A waveguide of width 4 with two bulges

x | 0 | 3 | 7 | 9 | 11 | 17 | 20 | 24 | 26 | 28 | 32 | 34 | 37
ceiling | 4 | 5 | 4 | 2 | 3 | 3 | 6 | 9 | 10 | 10 | 9 | 7 | 6
floor | 0 | −1 | 0 | 0 | 1 | 0 | 1 | 2 | 3 | 4 | 5 | 3 | 2

Two hard walls run straight between these heights, and level beyond them. Bound the eigenvalues λₙ of −∇² below the continuum.

Bounds are rounded outwards (lower ones down, upper ones up), and all levels with the potential V are rounded down. Gaps and percentages come from the printed numbers.

The continuum's edge is π²/16 = 0.6168503. A cross-section of width w costs at least V = π²/w², so the lowest level of −f″ + Vf is a lower bound. Trial states f(x) times the local transverse ground state instead see W = V + (π²(a² + ab + b²)/3 + (a − b)²/4)/w², where a and b are the floor's and ceiling's slopes. So every level of −f″ + Wf is an upper bound (Born–Huang).

x | w | a, b | Ww²
0 to 3 | 4 to 6 | −1/3, 1/3 | 28π²/27 + 1/9 = 10.35
3 to 7 | 6 to 4 | 1/4, −1/4 | 49π²/48 + 1/16 = 10.14
7 to 9 | 4 to 2 | 0, −1 | 4π²/3 + 1/4 = 13.41
9 to 11 | 2 | 1/2, 1/2 | 5π²/4 = 12.34
11 to 17 | 2 to 3 | −1/6, 0 | 109π²/108 + 1/144 = 9.968
17 to 20 | 3 to 5 | 1/3, 1 | 40π²/27 + 1/9 = 14.73
20 to 24 | 5 to 7 | 1/4, 3/4 | 61π²/48 + 1/16 = 12.61
24 to 26 | 7 | 1/2, 1/2 | 5π²/4 = 12.34
26 to 28 | 7 to 6 | 1/2, 0 | 13π²/12 + 1/16 = 10.75
28 to 32 | 6 to 4 | 1/4, −1/4 | 49π²/48 + 1/16 = 10.14
32 to 34 | 4 | −1, −1 | 2π² = 19.74
34 to 37 | 4 | −1/3, −1/3 | 10π²/9 = 10.97

At the energy edge − κ², the solution that decays on the left starts with f′/f = κ. By Sturm, a level lies lower exactly if f has a node or ends with f′/f < −κ. In unit steps, integrate with each step's least V at κ = 0.59, and with its largest W at κ = 0.51. The integration carries unrounded values.

to x | w there | least V | f′/f | largest W | f′/f
1 | 14/3 | 0.453 | 0.491 | 0.647 | 0.529
2 | 16/3 | 0.347 | 0.384 | 0.475 | 0.426
3 | 6 | 0.274 | 0.281 | 0.364 | 0.304
4 | 11/2 | 0.274 | 0.224 | 0.335 | 0.216
5 | 5 | 0.326 | 0.230 | 0.406 | 0.218
6 | 9/2 | 0.395 | 0.287 | 0.501 | 0.294
7 | 4 | 0.487 | 0.387 | 0.634 | 0.431
8 | 3 | 0.617 | 0.519 | 1.490 | 0.962
9 | 2 | 1.097 | 0.833 | 3.352 | 1.700
10 | 2 | 2.467 | 1.440 | 3.084 | 1.653
11 | 2 | 2.467 | 1.481 | 3.084 | 1.652
12 | 13/6 | 2.102 | 1.362 | 2.492 | 1.471
13 | 7/3 | 1.813 | 1.252 | 2.123 | 1.339
14 | 5/2 | 1.579 | 1.155 | 1.831 | 1.225
15 | 8/3 | 1.388 | 1.069 | 1.595 | 1.124
16 | 17/6 | 1.229 | 0.992 | 1.402 | 1.035
17 | 3 | 1.097 | 0.923 | 1.242 | 0.954
18 | 11/3 | 0.734 | 0.737 | 1.637 | 1.112
19 | 13/3 | 0.526 | 0.580 | 1.096 | 0.900
20 | 5 | 0.395 | 0.450 | 0.785 | 0.713
21 | 11/2 | 0.326 | 0.351 | 0.504 | 0.508
22 | 6 | 0.274 | 0.264 | 0.417 | 0.378
23 | 13/2 | 0.234 | 0.180 | 0.350 | 0.270
24 | 7 | 0.201 | 0.094 | 0.298 | 0.165
25 | 7 | 0.201 | 0.023 | 0.252 | 0.048
26 | 7 | 0.201 | −0.045 | 0.252 | −0.058
27 | 13/2 | 0.201 | −0.119 | 0.255 | −0.175
28 | 6 | 0.234 | −0.176 | 0.299 | −0.284
29 | 11/2 | 0.274 | −0.207 | 0.335 | −0.429
30 | 5 | 0.326 | −0.189 | 0.406 | −0.659
31 | 9/2 | 0.395 | −0.083 | 0.501 | −1.409
32 | 4 | 0.487 | 0.131 | 0.634 | node
33 | 4 | 0.617 | 0.397 | 1.234 | –
34 | 4 | 0.617 | 0.523 | 1.234 | –
35 | 4 | 0.617 | 0.569 | 0.685 | –
36 | 4 | 0.617 | 0.583 | 0.685 | –
37 | 4 | 0.617 | 0.588 | 0.685 | –

The first ends above −0.59 with no node, so no level is below 0.2687. The second has a node, so λ₁ ≤ 0.3568. These and finer steps give these levels, where with V only the first is a bound:

step | levels with V | with W
1 | 0.2758, 0.4241, 0.4423, 0.60687 | 0.3534, 0.5243, 0.5685
1/4 | 0.2857, 0.4502, 0.4633 | 0.3388, 0.4866, 0.5414
1/32 | 0.2888, 0.4589, 0.4699 | 0.3351, 0.4770, 0.5341

Cutting off a lead 1.5 widths down with a Robin wall of coefficient κ leaves a tail that costs at least its threshold minus κ². So λₙ is at least the smaller of that and the cut region's n-th level, which finite elements bound by Lehmann–Goerisch. The same functions, with tails that decay at the rate κ, give upper bounds. Binding is the edge minus the upper bound.

n | κ | lower | upper | binding/edge | gap/binding
1 | 0.5348 | 0.330689 | 0.330690 | 46.4% | 0.00035%
2 | 0.38 | 0.472367 | 0.472369 | 23.4% | 0.0014%
3 | 0.3317 | 0.506752 | 0.506754 | 17.8% | 0.0018%

Neumann cuts at x = 0 and 37 leave level 4 at or above 0.7098, so exactly three levels lie below the edge. Of the binding energies of the first three, in steps of 1/32, V gives 115%, 109% and 133%, and W gives 98%, 97% and 75%.